Seven quantum particles joined as a network of 13 bonds: bounds from springs

Seven distinguishable particles of mass 1, except that numbers 4, 5, 6 and 7 have mass 2, move in the three-dimensional continuum at zero total momentum. They are bonded along 12, 13, 15, 17, 23, 34, 36, 45, 46, 47, 56, 57, 67, and H = Σpᵢ²/2mᵢ + Σ_bonds v(r), with ħ = 1. Bound the ground-state energy E for v = √r and v = r⁶.

Bounds are rounded outwards (lower ones down, upper ones up), and the constants in their formulas in the safe direction. Percentages come from the printed numbers.

If the kinetic energy is at least Σap², with each p conjugate to its bond, then E is at least the sum of the lowest levels e(a) of ap² + v. The naive split divides each particle's 1/2m equally among its bonds. Any springs kr²/2 on the bonds give a split that wastes nothing: if their ground state has ⟨r²⟩ = (3/2)D on a bond, then a = kD²/2 and p = Σₗ⟨rₗ·r⟩pₗ/⟨r²⟩ (optimized Hall–Post). In the tables D, a and e are rounded down in turn, and sums count each bond of a row. For k = 1 the normal modes' z = ω² solve (2z − 5)²(2z² − 11z + 11)(2z² − 15z + 23) = 0, and are 1.31, 2.15, 2.50, 2.50, 4.19, 5.35, so Σω = ΣD ≈ 10.13.
bonds | naive a | D | a
12, 23 | 1/8 + 1/4 = 3/8 | 1.06705 | 0.56929
13 | 1/8 + 1/8 = 1/4 | 0.91935 | 0.42260
15, 17, 34, 36 | 1/8 + 1/16 = 3/16 | 0.81023 | 0.32823
45, 47, 56, 67 | 1/16 + 1/16 = 1/8 | 0.64360 | 0.20711
46, 57 | 1/16 + 1/16 = 1/8 | 0.63245 | 0.19999

For v = √r, scaling gives e(a) ≥ 1.83339 a^(1/5). The best springs obey k ∝ 1/D^(3/4), solved by iteration (0.06 s) and rounded.
bond | naive e | e at k = 1 | tuned k | D | a | e
12 (×2) | 1.506 | 1.63802 | 0.57 | 1.37897 | 0.54194 | 1.62197
13 | 1.389 | 1.54326 | 0.67 | 1.10570 | 0.40956 | 1.53362
15 (×4) | 1.311 | 1.46720 | 0.77 | 0.91577 | 0.32287 | 1.46238
45 (×4) | 1.209 | 1.33812 | 0.99 | 0.65949 | 0.21528 | 1.34851
46 (×2) | 1.209 | 1.32879 | 1 | 0.64888 | 0.21052 | 1.34249
Summing over bonds gives E ≥ 16.899 (naive), 18.69816 (k = 1) and 18.70610 (tuned k). Parabolas α + 0.341 kr²/2 that touch v lie above it, so envelope theory gives Σα + (3/2)Σω ≤ 11.872 + 13.565 × √0.341, and E ≤ 19.794. A Gaussian with variances sD has ⟨H⟩ ≤ 3.3911/s + 15.423 s^(1/4), so E ≤ 18.790 at s = 0.902. Write it as exp(−ρ²/4s). Any function of this hyperradius ρ sees at most −0.75358∇² + 7.5669 √ρ in 18 dimensions, the operator that reproduces those terms, so E ≤ 18.773.
Thus 18.70610 ≤ E ≤ 18.773. Relative to the best upper bound, the three splits fall short by 10%, 0.40% and 0.36%, and the envelope misses by 5.4%. Tuning the springs closes 11% of the gap left at k = 1.

For v = r⁶, scaling gives e(a) ≥ 4.33859 a^(3/4). The best springs obey k ∝ D², solved by iteration (0.06 s) and rounded.
bond | naive e | e at k = 1 | tuned k | D | a | e
12 (×2) | 2.079 | 2.8434 | 1 | 1.09236 | 0.59662 | 2.9452
13 | 1.533 | 2.2740 | 0.85 | 1.00364 | 0.42809 | 2.2961
15 (×4) | 1.236 | 1.8814 | 0.75 | 0.94697 | 0.33628 | 1.9159
45 (×4) | 0.912 | 1.3319 | 0.58 | 0.82595 | 0.19783 | 1.2869
46 (×2) | 0.912 | 1.2974 | 0.56 | 0.81244 | 0.18481 | 1.2229
Summing over bonds gives E ≥ 16.107 (naive), 23.4088 (k = 1) and 23.4435 (tuned k). Parabolas α + 4 kr²/2 that touch v lie below it, so envelope theory gives Σα + (3/2)Σω ≥ −8.695 + 13.057 × √4, and E ≥ 17.419. A Gaussian with variances sD has ⟨H⟩ ≤ 3.2644/s + 1085.9 s³, so E ≤ 24.464 at s = 0.178. Functions of its hyperradius see at most −0.72543∇² + 0.13711 ρ⁶ in 18 dimensions, so E ≤ 24.168.
Thus 23.4435 ≤ E ≤ 24.168. Relative to the best upper bound, the three splits fall short by 33%, 3.1% and 3.0%, and the envelope misses by 28%. Tuning the springs closes 5% of the gap left at k = 1.